Relaxation rate of a facilitated spin chain with a softened constraint

In equilibrium the sites of an infinite chain independently hold 0 or 1, with probabilities 1/4 and 3/4. Site i is redrawn at rate 1 if at least one of the sets {i + 2, i + 3}, {i − 1, i + 1, i + 2} and {i − 1, i + 1, i + 3} holds only 1's, and at rate 1/20 otherwise. Bound the generator's gap Δ.

All bounds are rounded outwards (lower ones down, upper ones up). The percentage width comes from the printed bounds, as does the percentage after “at least”, which is rounded down.

Minus the generator is H = Σhᵢ, where hᵢ = g(1 − average over site i), and the rate g depends on the context, which is written with a dot for that site. Comparison with independent sites gives Δ ≥ 1/20.

On 2 free sites (in parentheses) between fixed ones, the slowest blocks of H are
0(00,01,10,11)000 (and 5 more with this spectrum): [[6,−3,−3,0], [−1,4,0,−3], [−1,0,4,−3], [0,−1,−1,2]]/80, eigenvalues 0, 1/20 (×2), 1/10
0(00,01,10,11)011: [[63,−60,−3,0], [−20,23,0,−3], [−1,0,61,−60], [0,−1,−20,21]]/80, eigenvalues 0, 1/20, 1, 21/20
0(00,01,10,11)101 (and 2 more with this spectrum): [[6,−3,−3,0], [−1,4,0,−3], [−1,0,61,−60], [0,−1,−20,21]]/80, characteristic polynomial x(20x − 1)(1600x² − 1760x + 141), eigenvalues 0, 1/20, (22 − 7√7)/40, (22 + 7√7)/40
0(00,01,10,11)110 (and 2 more with this spectrum): [[63,−3,−60,0], [−1,61,0,−60], [−20,0,80,−60], [0,−20,−20,40]]/80, characteristic polynomial x(x − 1)(80x² − 164x + 65), eigenvalues 0, (41 − √381)/40, 1, (41 + √381)/40
1(00,01,10,11)101: [[6,−3,−3,0], [−1,61,0,−60], [−1,0,61,−60], [0,−20,−20,40]]/80, characteristic polynomial x(80x − 61)(80x² − 107x + 8), eigenvalues 0, 0.0795, 61/80, 1.26

On 3 free sites, the slowest blocks of H are
0(000,001,010,011,100,101,110,111)000 (and 1 more with this spectrum): [[9,−3,−3,0,−3,0,0,0], [−1,7,0,−3,0,−3,0,0], [−1,0,7,−3,0,0,−3,0], [0,−1,−1,5,0,0,0,−3], [−1,0,0,0,7,−3,−3,0], [0,−1,0,0,−1,5,0,−3], [0,0,−1,0,−1,0,5,−3], [0,0,0,−1,0,−1,−1,3]]/80, eigenvalues 0, 1/20 (×3), 1/10 (×3), 3/20
0(000,001,010,011,100,101,110,111)010 (and 2 more with this spectrum): [[9,−3,−3,0,−3,0,0,0], [−1,7,0,−3,0,−3,0,0], [−1,0,7,−3,0,0,−3,0], [0,−1,−1,5,0,0,0,−3], [−1,0,0,0,7,−3,−3,0], [0,−1,0,0,−1,62,0,−60], [0,0,−1,0,−1,0,5,−3], [0,0,0,−1,0,−20,−1,22]]/80, characteristic polynomial x(20x − 1)²(10x − 1)²(64000x³ − 80000x² + 15440x − 751), eigenvalues 0, 1/20 (×2), 0.0787, 1/10 (×2), 0.145, …

Upper bounds. A test function Σₓe^(ikx)uₓ gives Δ ≤ f/S, its Dirichlet form over its variance, per site. Below, [w] is 1 where the string w occurs and 0 elsewhere. For u = [000] at k = 0, f sums probability × rate × |change|² over one direction of each move that contributes: 00(1→0)00 3/1024 × 1/80 × 9; 00(1→0)010 9/4096 × 1/80 × 4; 00(1→0)011 27/4096 × 1/4 × 4; 00(1→0)10 9/1024 × 1/80 × 1; 00(1→0)110 27/4096 × 1/80 × 1; 00(1→0)111 81/4096 × 1/4 × 1; 10(1→0)00 9/1024 × 1/80 × 4; 10(1→0)010 27/4096 × 1/80 × 1; 10(1→0)011 81/4096 × 1/4 × 1; 1(1→0)00 9/256 × 1/80 × 1. S is the Fourier sum of the covariances at all distances, and both come from unrounded values. The best few distinct bounds from each length of string, with k the best multiple of π/2 or π/3 for each u:
u | mean | covariance at distance 0, 1, … | k | S | f | Δ ≤
[0] | 1/4 | 3/16 | 0 | 3/16 | 0.1471 | 0.785
[00] | 1/16 | 15/256, 3/256 | 0 | 21/256 | 561/8192 | 187/224
[01] | 3/16 | 39/256, −9/256 | π | 57/256 | 771/4096 | 257/304
[000] | 1/64 | 63/4096, 15/4096, 3/4096 | 0 | 99/4096 | 2961/163840 | 329/440
[100] | 3/64 | 183/4096, −9/4096, −9/4096 | π/2 | 201/4096 | 429/10240 | 286/335
[0000] | 1/256 | 255/65536, 63/65536, 15/65536, 3/65536 | 0 | 417/65536 | 39/8192 | 104/139
[00000] | 1/1024 | 0.000976, 0.000243, 0.0000601, 0.0000143, … | 0 | 0.0016165 | 0.0012511 | 0.774
[000000] | 1/4096 | 0.000244, 0.0000610, 0.0000152, 3.76×10⁻⁶, … | 0 | 0.000406 | 0.000328 | 0.808
Optimizing u on 2, 3, 7, 9 sites (2, 4, 64, 256 parameters, 0.6 s) gives Δ ≤ 0.711, 0.599, 0.368, 0.354 at k = 0.

Lower bounds. Let εₘ be the least nonzero level of m consecutive terms with the worst fixed boundary. Terms more than 3 apart commute, so their products are ≥ 0, and ‖h‖ ≤ 1. Squaring the block and adding its translates, as Knabe did, then gives Δ ≥ (mεₘ − 3²)/(m − 3), which no length below makes positive. More flexibly, a semidefinite program makes Σᵢⱼhᵢhⱼ/(m − |i − j|) − γΣhᵢ/m + Y⊗1 − 1⊗Y ≥ 0 on the block, where Y acts on the excited states of m − 1 terms, within each class of strings that they connect. Over all translates Y cancels and only distant products are missing, so H² ≥ γH and Δ ≥ γ.
m | largest matrix | εₘ ≥ | that boundary | unknowns in Y | γ | seconds
4 | 16 | 1/20 | 0…000 | 448 | 0.134 | 0.2
5 | 32 | 1/20 | 0…000 | 1920 | 0.163 | 3
6 | 64 | 1/20 | 0…000 | 7936 | 0.209 | 88
7 | 128 | 0.049999 | 0…000 | – | not run | 0.1
8 | 256 | 0.049999 | 0…000 | – | not run | 0.5

What mattered at m = 5. Each version of that inequality is limited by a worst block state (uncertified), whose products at distance 0, 1, … add up to about the best γ, in units of its energy. With Y = 0 it has 60, <1, 14, 25, 1% of its energy on successive terms, whereas Y forces equal shares.
version | % of its energy in the leading contexts | products by distance | γ
Y = 0 | 0·111: 42, 1·111: 26, 0·011: 13, 1·011: 6, the rest: 13 | 0.897, 0.044, −0.395, −0.753, 0.004 | none
no products beyond distance 3 | 0·100: 18, 1·000: 14, 0·010: 12, 0·000: 10, the rest: 46 | 0.102, 0.004, 0.019, 0.014 | 0.138
full | 0·100: 19, 1·010: 16, 1·000: 15, 1·100: 13, the rest: 37 | 0.101, 0.001, 0.020, 0.024, 0.019 | 0.163

So 0.209 ≤ Δ ≤ 0.354, a width of 41% of the upper bound. The level ε₈ ≤ 0.050001, with ≈0, ≈0, ≈0, ≈0, ≈0, ≈0, 33, 67% of its energy on successive terms (averaged over its degenerate states), lies at least 76% below Δ: the ends put it inside the bulk gap.